Testing six moments of two qubits

X, Y, Z are Pauli matrices. Does any state have these means?
  (a) ⟨X₁⟩ = −0.8, ⟨X₂⟩ = −1, ⟨Z₁⟩ = 0.6, ⟨X₁X₂⟩ = 0.8, ⟨Y₁Y₂⟩ = 0, ⟨Z₁Z₂⟩ = −0.2
  (b) ⟨X₁⟩ = 0, ⟨X₂⟩ = −0.8, ⟨Z₁⟩ = −0.6, ⟨X₁X₂⟩ = 0.1, ⟨Y₁Y₂⟩ = −0.8, ⟨Z₁Z₂⟩ = −0.1
  (c) ⟨X₁⟩ = 0.8, ⟨X₂⟩ = −0.8, ⟨Z₁⟩ = 0, ⟨X₁X₂⟩ = −1, ⟨Y₁Y₂⟩ = 0.6, ⟨Z₁Z₂⟩ = 0.6
  (d) ⟨X₁⟩ = 0, ⟨X₂⟩ = 0.2, ⟨Z₁⟩ = 0, ⟨X₁X₂⟩ = 0.8, ⟨Y₁Y₂⟩ = −1, ⟨Z₁Z₂⟩ = 0.6

(a) For A = x₁ + x₂·Z₁Z₂ + x₃·iX₁Y₂ + x₄·iZ₁Y₂ + x₅·Y₁Y₂ with real x, every state has ⟨A†A⟩ = xᵀMx ≥ 0. Here Mᵢⱼ is the real part of ⟨Oᵢ†Oⱼ⟩, for the operators O in A:
  M₁₁ = 1; M₁₂ = ⟨Z₁Z₂⟩; M₁₃ = 0; M₁₄ = 0; M₁₅ = ⟨Y₁Y₂⟩
  M₂₂ = 1; M₂₃ = 0; M₂₄ = ⟨X₂⟩; M₂₅ = −⟨X₁X₂⟩
  M₃₃ = 1; M₃₄ = 0; M₃₅ = ⟨Z₁⟩
  M₄₄ = 1; M₄₅ = −⟨X₁⟩
  M₅₅ = 1
With the given numbers, M = [[1, −0.2, 0, 0, 0], [−0.2, 1, 0, −1, −0.8], [0, 0, 1, 0, 0.6], [0, −1, 0, 1, 0.8], [0, −0.8, 0.6, 0.8, 1]]. No principal 2 × 2 minor is negative. Completing squares,
  5xᵀMx = (1/5)(5x₁ − x₂)² + (1/5)(5x₃ + 3x₅)² + (1/5)(−5x₂ + 5x₄ + 4x₅)² − (1/5)x₂².

The squared forms are independent, so a negative coefficient makes xᵀMx negative for some x, and no state has these means. For example, A = 1 + 4Z₁Z₂ − iX₁Y₂ + 3iZ₁Y₂ + 2Y₁Y₂ demands 31 + 8⟨Z₁Z₂⟩ + 4⟨Y₁Y₂⟩ + 24⟨X₂⟩ − 16⟨X₁X₂⟩ − 4⟨Z₁⟩ − 12⟨X₁⟩ ≥ 0, but 31 + 8·(−0.2) + 24·(−1) − 16·0.8 − 4·0.6 − 12·(−0.8) = −0.2.

(b) With the given numbers, M = [[1, −0.1, 0, 0, −0.8], [−0.1, 1, 0, −0.8, −0.1], [0, 0, 1, 0, −0.6], [0, −0.8, 0, 1, 0], [−0.8, −0.1, −0.6, 0, 1]]. Completing squares,
  10xᵀMx = (2/5)(5x₃ − 3x₅)² + (2/5)(−4x₂ + 5x₄)² + (1/10)(10x₁ − x₂ − 8x₅)² + (1/350)(35x₂ − 18x₅)² − (162/175)x₅².

No state has these means: A = 2 + Z₁Z₂ + iX₁Y₂ + iZ₁Y₂ + 2Y₁Y₂ demands 11 + 4⟨Z₁Z₂⟩ + 8⟨Y₁Y₂⟩ + 2⟨X₂⟩ − 4⟨X₁X₂⟩ + 4⟨Z₁⟩ − 4⟨X₁⟩ ≥ 0, but 11 + 4·(−0.1) + 8·(−0.8) + 2·(−0.8) − 4·0.1 + 4·(−0.6) = −0.2.

(c) With the given numbers, M = [[1, 0.6, 0, 0, 0.6], [0.6, 1, 0, −0.8, 1], [0, 0, 1, 0, 0], [0, −0.8, 0, 1, −0.8], [0.6, 1, 0, −0.8, 1]]. Completing squares,
  5xᵀMx = 5x₃² + (1/5)(5x₁ + 3x₂ + 3x₅)² + (1/5)(4x₂ − 5x₄ + 4x₅)².

No square has a negative coefficient, which proves nothing by itself. But the means are those of 2|↑↑⟩ − |↑↓⟩ + |↓↑⟩ − 2|↓↓⟩ (with Z = 1 on ↑), of squared norm 10.

(d) With the given numbers, M = [[1, 0.6, 0, 0, −1], [0.6, 1, 0, 0.2, −0.8], [0, 0, 1, 0, 0], [0, 0.2, 0, 1, 0], [−1, −0.8, 0, 0, 1]]. Completing squares,
  5xᵀMx = 5x₃² + (1/5)(x₂ + 5x₄)² + (1/5)(5x₁ + 3x₂ − 5x₅)² + (1/3)(3x₂ − x₅)² − (1/3)x₅².

No state has these means: A = 2 + Z₁Z₂ + 3Y₁Y₂ demands 14 + 4⟨Z₁Z₂⟩ + 12⟨Y₁Y₂⟩ − 6⟨X₁X₂⟩ ≥ 0, but 14 + 4·0.6 + 12·(−1) − 6·0.8 = −0.4.